The fourth gap of the optical superlattice 2.5 cos 4x + 2.5 cos 6x − 1.5 cos 8x

An atom on the infinite line has H = −d²/dx² + V with V = 2.5 cos 4x + 2.5 cos 6x − 1.5 cos 8x, of period π, in recoil units. Bound the gap between bands 4 and 5.

Bounds are rounded outwards (lower ones down, upper ones up). Percentages, and bounds on the gap for this V, come from the printed numbers.

V is even, so by Floquet theory gap n lies between the levels aₙ and bₙ that grow out of cos nx and sin nx. Here they are a₄ and b₄, of period π. Subdividing the period proves V ≥ v = −4.76, against −6.5 from the amplitudes alone.

a₄ is the third level among 1, cos 2x, cos 4x, …, where
V × 1 = 2.5 cos 4x + 2.5 cos 6x − 1.5 cos 8x
V cos 2x = 1.25 cos 2x + 1.25 cos 4x + 0.5 cos 6x + 1.25 cos 8x − 0.75 cos 10x
V cos 4x = 1.25 + 1.25 cos 2x − 0.75 cos 4x + 1.25 cos 8x + 1.25 cos 10x − 0.75 cos 12x
Twice the mean of f(H − E)g, for f and g up to cos 4x, is the matrix

  [−2E, 0, 2.5]
  [0, 5.25 − E, 1.25]
  [2.5, 1.25, 15.25 − E]

At E = 15.61 its pivots in Gaussian elimination (exact in sign) are −31.2, −10.4 and −0.00899. As three are negative, min–max gives a₄ < 15.61. On the omitted waves H − E ≥ q² + v − E, where q ≥ 6 is the wave number. So the Schur complement is at least the matrix minus Σ uuᵀ/(q² + v − E), with u each wave's column of couplings. For the lower bound take E = 15.53:

omitted | u | denominator
cos 6x | (2.5, 0.5, 0) | 36 − 4.76 − 15.53 = 15.71
cos 8x | (−1.5, 1.25, 1.25) | 64 − 4.76 − 15.53 = 43.71
cos 10x | (0, −0.75, 1.25) | 100 − 4.76 − 15.53 = 79.71
cos 12x | (0, 0, −0.75) | 144 − 4.76 − 15.53 = 123.71

The entries that change are
(1, 1): −31.06 − 6.25/15.71 − 2.25/43.71 ≈ −31.5093
(1, 2): 0 − 1.25/15.71 + 1.875/43.71 ≈ −0.0367
(1, 3): 2.5 + 1.875/43.71 ≈ 2.5429
(2, 2): −10.28 − 0.25/15.71 − 1.5625/43.71 − 0.5625/79.71 ≈ −10.3387
(2, 3): 1.25 − 1.5625/43.71 + 0.9375/79.71 ≈ 1.2260
(3, 3): −0.28 − 1.5625/43.71 − 1.5625/79.71 − 0.5625/123.71 ≈ −0.3399

The pivots become −31.5, −10.3 and 0.0100. As only two are negative, a₄ ≥ 15.53.

b₄ is the second level among sin 2x, sin 4x, sin 6x, …, where
V sin 2x = −1.25 sin 2x − 1.25 sin 4x + 2 sin 6x + 1.25 sin 8x − 0.75 sin 10x
V sin 4x = −1.25 sin 2x + 0.75 sin 4x + 1.25 sin 8x + 1.25 sin 10x − 0.75 sin 12x
V sin 6x = 2 sin 2x + 1.25 sin 10x + 1.25 sin 12x − 0.75 sin 14x
Up to sin 6x the matrix is

  [2.75 − E, −1.25, 2]
  [−1.25, 16.75 − E, 0]
  [2, 0, 36 − E]

At E = 16.86 its pivots are −14.1, 0.000737 and −23.2. As two are negative, b₄ < 16.86. For the lower bound take E = 16.8:

omitted | u | denominator
sin 8x | (1.25, 1.25, 0) | 64 − 4.76 − 16.8 = 42.44
sin 10x | (−0.75, 1.25, 1.25) | 100 − 4.76 − 16.8 = 78.44
sin 12x | (0, −0.75, 1.25) | 144 − 4.76 − 16.8 = 122.44
sin 14x | (0, 0, −0.75) | 196 − 4.76 − 16.8 = 174.44

The entries that change are
(1, 1): −14.05 − 1.5625/42.44 − 0.5625/78.44 ≈ −14.09399
(1, 2): −1.25 − 1.5625/42.44 + 0.9375/78.44 ≈ −1.27486
(1, 3): 2 + 0.9375/78.44 ≈ 2.01195
(2, 2): −0.05 − 1.5625/42.44 − 1.5625/78.44 − 0.5625/122.44 ≈ −0.11133
(2, 3): 0 − 1.5625/78.44 + 0.9375/122.44 ≈ −0.01226
(3, 3): 19.2 − 1.5625/78.44 − 1.5625/122.44 − 0.5625/174.44 ≈ 19.16409

The pivots become −14.1, 0.00399 and 9.99. As only one is negative, b₄ ≥ 16.8.

So 1.19 ≤ b₄ − a₄ ≤ 1.33. With other numbers of waves in each sector:

waves | a₄ | b₄ | uncertainty/gap | time
3 | [15.539, 15.602] | [16.802, 16.860] | 9.6% | 3 ms
4 | [15.540, 15.599] | [16.804, 16.832] | 6.9% | 2 ms
5 | [15.544, 15.566] | [16.8059, 16.8108] | 2.1% | 2 ms
6 | [15.5450, 15.5501] | [16.806150, 16.806171] | 0.41% | 2 ms
7 | [15.545204, 15.545215] | [16.8061509, 16.8061525] | 0.0010% | 2 ms

The gap therefore lies in [1.2609359, 1.2609485].

Perturbatively, a₄ − b₄ is about twice the amplitude for scattering from wave number −4 to 4. Keeping only forward steps:
−4 → 0 → 4: 1.25×1.25/16 ≈ 0.0977
−4 → 4: −0.75
Twice their sum is about −1.30, which is 1.03 times the true value.

Changing one amplitude:

amplitude of cos 8x | a₄ − b₄
1.5 | [1.66, 1.67]
0 | [0.198, 0.199]
−0.75 | [−0.532, −0.531]
−1.5 | [−1.27, −1.26]
−3 | [−2.72, −2.71]
−4.5 | [−4.18, −4.17]

The change of sign proves that gap 4 closes for some amplitude between −0.75 and 0.